Free energy of the Ising antiferromagnet on a three-dimensional net with coordination 3 and 5

The infinite net has sites A, B, C and D in each cell (x,y,z). The bonds are A–B, A–B(0,1,0), A–B(0,0,−1), B–C, B–C(−1,0,0), C–D, C–D(0,−1,0), C–D(0,0,−1) and their translates, where a bare letter means cell 0. Each site has a spin + or −, and δᵢⱼ is 1 for equal spins and 0 otherwise. The Boltzmann weight has a factor (3/5)^δᵢⱼ for each bond. Up to a shift of the energy's zero, that is H = −ΣJσᵢσⱼ with βJ = −0.255. Z sums these weights on a box of N sites with free boundaries. Bound p = lim (ln Z)/N, which is −βf per site.

Bounds are rounded outwards (lower ones down, upper ones up), and the gaps between them come from the printed numbers.

Give the states +, − independent probabilities (2/3, 1/3) on A; (2/7, 5/7) on B; (5/7, 2/7) on C; (1/3, 2/3) on D. By Gibbs–Bogoliubov, p is at least any state's entropy plus its mean log weight, here 0.6174 + (83/98) ln(3/5), so p ≥ 0.1847.

Order the sites by z, then y, then x, then letter, and write the weight as a product of one factor W per site, which depends on that site and on a few earlier ones, its shield. Summing over the last site turns its W into a number R(shield), and so on backwards, so each site multiplies Z by between min R and max R. Moving a positive factor from some sites in one W to their translates in another leaves p unchanged, and can make R more even. Each site is numbered 0, and its shield 1, 2, … is the first k of its list, but always includes those before the semicolon, with which it interacts.
A: B(0,0,−1); A(0,−1,0), C(−1,0,0), D(0,1,−1), D(−1,0,0), D(−1,1,−1), D(0,−1,0), B(0,1,−1), D(0,0,−1), A(1,−1,0)
B: A, C(−1,0,0), A(0,−1,0); D(0,−1,0), D(0,0,−1), A(1,−1,0), D(−1,0,0), D(0,1,−1), B(0,−1,0), D(1,−1,0)
C: B, D(0,−1,0), D(0,0,−1); A(1,−1,0), D(0,1,−1), D(1,−1,0), D(1,0,−1), B(1,0,−1), A, A(2,−1,0)
D: C; D(0,1,−1), A, D(−1,0,0), B, D(0,−1,0), D(0,2,−1), D(1,1,−1), B(1,−1,0), B(0,−1,0)
Shield states are listed up to reversing all spins.

With nothing moved, only the sites that interact with site 0 matter.
A: W = (3/5)^δ₀₁, and R = 3/5 + 1 = 8/5 always.
B: W = (3/5)^(δ₀₁ + δ₀₂ + δ₀₃), so R(+++) = 27/125 + 1 = 152/125, R(++−) = R(+−+) = R(+−−) = 9/25 + 3/5 = 24/25.
C: W = (3/5)^(δ₀₁ + δ₀₂ + δ₀₃), so R(+++) = 27/125 + 1 = 152/125, R(++−) = R(+−+) = R(+−−) = 9/25 + 3/5 = 24/25.
D: W = (3/5)^δ₀₁, and R = 3/5 + 1 = 8/5 always.
Hence 8/5 × 24/25 × 24/25 × 8/5 ≤ e^(4p) ≤ 8/5 × 152/125 × 152/125 × 8/5, and 0.214 ≤ p ≤ 0.333.

At k = 3, move factors from 1,2 of B to 0,3 of A and 1,3 of B to 0,2 of A.
A: W = (3/5)^δ₀₁ · (8/7)^(δ₀₂ + δ₀₃), so R(+++) = 192/245 + 1 = 437/245, R(++−) = R(+−+) = 24/35 + 8/7 = 64/35, R(+−−) = 3/5 + 64/49 = 467/245.
B: W = (3/5)^(δ₀₁ + δ₀₂ + δ₀₃) · (7/8)^(δ₁₂ + δ₁₃), so R(+++) = 1323/8000 + 49/64 = 931/1000, R(++−) = R(+−+) = 63/200 + 21/40 = 21/25, R(+−−) = 3/5 + 9/25 = 24/25.
C: W = (3/5)^(δ₀₁ + δ₀₂ + δ₀₃), so R(+++) = 27/125 + 1 = 152/125, R(++−) = R(+−+) = R(+−−) = 9/25 + 3/5 = 24/25.
D: W = (3/5)^δ₀₁, and R = 3/5 + 1 = 8/5 always.
Hence 437/245 × 21/25 × 24/25 × 8/5 ≤ e^(4p) ≤ 467/245 × 24/25 × 152/125 × 8/5, and 0.208 ≤ p ≤ 0.318.

At k = 4, move factors from 1,2 of B to 0,3 of A; 1,3 of B to 0,2 of A; 2,3 of B to 0,4 of C; 1,2 of C to 0,4 of B and 2,3 of C to 0,2 of D.
A: W = (3/5)^δ₀₁ · (9/8)^(δ₀₂ + δ₀₃), so R(++++) = R(+++−) = 243/320 + 1 = 563/320, R(+−−+) = R(+−−−) = 3/5 + 81/64 = 597/320, and otherwise R = 9/5.
B: W = (3/5)^(δ₀₁ + δ₀₂ + δ₀₃) · (8/9)^(δ₁₂ + δ₁₃ + δ₂₃) · (8/7)^δ₀₄, so R(++++) = 0.1734 + 0.7023 = 0.8757, R(+++−) = 0.1517 + 0.8027 = 0.9544, R(++−+) = R(+−++) = R(+−−−) = 0.3657 + 0.5333 = 0.8990, R(++−−) = R(+−+−) = R(+−−+) = 0.3200 + 0.6095 = 0.9295.
C: W = (3/5)^(δ₀₁ + δ₀₂ + δ₀₃) · (9/8)^δ₀₄ · (7/8)^(δ₁₂ + δ₂₃), so R(++++) = 0.18605 + 0.76563 ≈ 0.9517, R(+++−) = 0.1654 + 0.8613 ≈ 1.027, R(++−+) = R(+−−−) = 0.3544 + 0.5250 = 0.8794, R(++−−) = R(+−−+) = 0.3150 + 0.5906 = 0.9056, R(+−++) = 0.405 + 0.600 = 1.005, R(+−+−) = 0.360 + 0.675 = 1.035.
D: W = (3/5)^δ₀₁ · (8/7)^δ₀₂, so R(+−++) = R(+−+−) = R(+−−+) = R(+−−−) = 3/5 + 8/7 = 61/35, and otherwise R = 59/35.
Hence, rounding outwards, 563/320 × 0.8757 × 0.8793 × 59/35 ≤ e^(4p) ≤ 597/320 × 0.9544 × 1.035 × 61/35, and 0.206 ≤ p ≤ 0.292.

Next, arbitrary moved factors are optimized for each side separately, the lower one by a local search. The upper bound is then the Markov entropy decomposition, which replaces the entropy per site by that of a site given its shield. Gaps are relative to Δ = p − 0.1823, the gain over uniformly random states, which is 0.0657 at the midpoint of the best bounds.
k | shield states | p ≥ | p ≤ | gap/Δ | time
1 | 10 | 0.214 | 0.333 | 181% | 0.1 s
2 | 12 | 0.214 | 0.292 | 119% | 0.1 s
3 | 16 | 0.215 | 0.292 | 117% | 0.1 s
4 | 32 | 0.224 | 0.283 | 90% | 0.2 s
6 | 128 | 0.234 | 0.264 | 46% | 0.4 s
8 | 512 | 0.239 | 0.259 | 30% | 1 s
10 | 2,048 | 0.242 | 0.254 | 18% | 4 s

The Bethe approximation, 0.2469, is not excluded by the bounds. At k = 8, the upper bound is 0.333 with nothing moved, no better with one-site factors and 0.259 with pairs, as with all factors.

The local distribution that attains the k = 10 upper bound has, uncertified, ⟨δᵢⱼ⟩ = 0.345, against 0.423 in the product state. With the weight (3/5)^(δᵢⱼ) changed to w^(δᵢⱼ), the bounds on p are these.
w | product state ≥ | k = 8 ≥ | k = 8 ≤
1/4 | 0.008 | 0.0086 | 0.0109
2/5 | 0.038 | 0.043 | 0.068
1/2 | 0.086 | 0.113 | 0.152
3/5 | 0.184 | 0.239 | 0.259
2/3 | 0.287 | 0.3248 | 0.3334
3/4 | 0.405 | 0.4248 | 0.4276
5/6 | 0.510 | 0.51885 | 0.51943